Moment hierarchy for the spin-1/2 XXZ model on a bond-depleted simple cubic lattice, J = (1, 0.4, 1), Δ = −0.25

Spins 1/2 with Pauli matrices X, Y, Z sit on an infinite simple cubic lattice with 1/3 of its bonds removed. Its 3D cell has eight sites (A1 to A4, B1 to B4), and A1(1,0,0) is A1 shifted by (1,0,0) cells. Each cell's 16 bonds form three symmetry classes:
class 1, J₁ = 1: A1–A1(1,0,0), A2–A2(1,0,0), A3–A3(1,0,0), A4–A4(1,0,0) (making chains)
class 2, J₂ = 0.4: A1–B1, A1–B3, A2–B1, A2–B3, A3–B2, A3–B4, A4–B2, A4–B4 (making squares)
class 3, J₃ = 1: A1–A3(0,0,1), A1–A4(0,1,1), A2–A3, A2–A4(0,1,0) (making squares)
H = Σ J (XᵢXⱼ + YᵢYⱼ + Δ ZᵢZⱼ) counts each bond once, with Δ = −0.25. Bound the ground-state energy per site, e.

Bounds and proved ranges are rounded outwards (lower ends down, upper ends up). Gaps and percentages come from the printed numbers.

Let t₁, t₂, t₃ be the means of ⟨XX + YY⟩ over each class and z₁, z₂, z₃ those of ⟨ZZ⟩ over each class. Then e = 0.5 t₁ + 0.4 t₂ + 0.5 t₃ − 0.125 z₁ − 0.1 z₂ − 0.125 z₃. Averaged over spin rotations about z, a bond has ⟨XX⟩ = ⟨YY⟩ = t/2. One bond splits into blocks with ZZ = −1 and 1, with levels −1.75, 2.25, −0.25 in classes 1 and 3; −0.7, 0.9, −0.1 in class 2. Term by term, e ≥ −1.75 − 0.7 = −2.4500.

Any state bounds e from above. These repeat a unit along the given cell vectors, perhaps with commuting or disjoint gates on top, so that interval arithmetic can evaluate them on the infinite lattice.
optimized unit | repeated by | e ≤
16 unentangled spins | (2,0,0) (0,1,0) (0,0,1) | −1.4 + 10⁻⁶
16 spins with 32 commuting gates exp(−iθSᶻSᶻ), one a bond, in local axes | (2,0,0) (0,1,0) (0,0,1) | −1.4454
one 16-site cluster | (2,0,0) (0,1,0) (0,0,1) | −1.4360
one 16-site cluster joined by two 4-site gates | (2,0,0) (0,1,0) (0,0,1) | −1.4461

The matrix ⟨P†Q⟩ over any list of operators is positive semidefinite in every state. A ground state averaged over symmetries keeps its energy, so entries can be equated under translations and 16 point operations, and many vanish or coincide by spin symmetries and time reversal. Optimizing over the remaining entries, or moments, is a semidefinite program, whose dual certificate is verified in interval arithmetic. Lists are centred on A1 and B1, with 1 included, and reach is the sum of an operator's sites' distances from the centre, in bonds. For example, with A1, A1(1,0,0), B1, A3(0,0,1) as sites 0 to 3, the matrix's real part includes
P \ Q | X₀ | X₁ | X₂ | iZ₀Y₂ | iZ₀Y₃
X₀ | 1 | (1/2)t₁ | (1/2)t₂ | (1/2)t₂ | (1/2)t₃
X₁ | (1/2)t₁ | 1 | ⟨X₁X₂⟩ | 0 | 0
X₂ | (1/2)t₂ | ⟨X₁X₂⟩ | 1 | −z₂ | 0
iZ₀Y₂ | (1/2)t₂ | 0 | −z₂ | 1 | ⟨Y₂Y₃⟩
iZ₀Y₃ | (1/2)t₃ | 0 | 0 | ⟨Y₂Y₃⟩ | 1

rung | operators added (how many at each centre) | moments | e ≥ | relative gap to −1.4461 | seconds
1 | X, Y, Z to reach 1 (21+9); H's own bond strings to reach 1 (18+6) | 22 | −1.5763 | 9.0% | <0.1
2 | X, Y, Z to reach 2 (69+36) | 92 | −1.5763 | 9.0% | <0.1
3 | other Pauli strings on bonds to reach 1 (36+12) | 92 | −1.5212 | 5.2% | 0.1
4 | products of spins two steps apart to reach 2 (279+90) | 894 | −1.4845 | 2.7% | 1
5 | three-spin products to reach 2 (405+27) | 894 | −1.4826 | 2.5% | 1
6 | X, Y, Z to reach 3 (153+114); H's own bond strings to reach 3 (84+36); other Pauli strings on bonds to reach 3 (168+72) | 3383 | −1.4717 | 1.8% | 19
Three-spin products live on connected triples.

Starting from rung 5's −1.4826, each group of operators is either dropped or extended by one shell, and the extensions' gains were used to choose rung 6:
operators | e ≥ if dropped | next reach (how many) | moments | e ≥ if extended
X, Y, Z | −1.4826 | 3 (153+114) | 2431 | −1.4748
H's own bond strings | −1.4826 | 3 (84+36) | 1741 | −1.4823
other Pauli strings on bonds | −1.4826 | 3 (168+72) | 1888 | −1.4793
products of spins two steps apart | −1.5115 | not run | – | –
three-spin products | −1.4845 | 3 (999+297) | 2681 | −1.4779
Dropping products of spins two steps apart costs most, 0.0289 or 79% of that rung's gap. Of the extensions that were run, that of X, Y, Z gains most, 0.0078 or 21% of that rung's gap. Adding other Pauli strings on bonds gained 0.0551 at first, but none of that is lost by dropping them now.

Rung 6 raises the −2.4500 found by hand to −1.4717, with a separate certificate that isn't printed. So −1.4717 ≤ e ≤ −1.4461, which is 0.0461 to 0.0717 below the unentangled state's −1.4. Quantum Monte Carlo on 1280 sites at temperature 1/10 gives an uncertified −1.4567 ± 0.0006, 59% of the way from the lower bound to the upper. Minimizing and maximizing a mean under rung 5 and e ≤ −1.4461 bounds it too.
symmetry-averaged mean | rung 6, uncertified | best trial state | proved range
t₁ | −1.082 | −1.066 | −1.207 to −0.925
t₂ | −1.060 | −1.006 | −1.190 to −0.894
t₃ | −1.087 | −1.079 | not run
z₁ | −0.113 | −0.100 | not run
z₂ | −0.083 | −0.033 | not run
z₃ | −0.115 | −0.103 | −0.263 to 0.024
XX on A1–A2 (2 steps) | 0.475 | not run | 0.241 to 0.599
XX on A1–A2(0,0,1) (2 steps) | 0.497 | not run | 0.355 to 0.603
XX on A1–A2(1,0,0) (3 steps) | −0.477 | not run | −0.616 to −0.145
XX on A1–A2(1,0,1) (3 steps) | −0.487 | not run | not run
XX on A1–B2 (4 steps) | 0.504 | not run | not run

At other values of Δ, rung 5 and a state with commuting gates, its repeating unit and angles chosen afresh for each row, give these bounds, beside some of the rung's uncertified means:
Δ | e ≥ | e ≤ | relative gap | z₁ | z₂ | z₃ | XX on A1–A2
−0.85 | −1.4110 | −1.4018 | 0.66% | −0.06 | −0.05 | −0.06 | 0.52
−0.65 | −1.4299 | −1.4100 | 1.4% | −0.08 | −0.07 | −0.08 | 0.50
−0.45 | −1.4537 | −1.4246 | 2.0% | −0.10 | −0.08 | −0.10 | 0.49
−0.05 | −1.5167 | −1.4720 | 3.0% | −0.14 | −0.10 | −0.14 | 0.46
0.15 | −1.5562 | −1.5040 | 3.5% | −0.16 | −0.12 | −0.17 | 0.44
0.55 | −1.6526 | −1.5824 | 4.4% | −0.21 | −0.15 | −0.22 | 0.40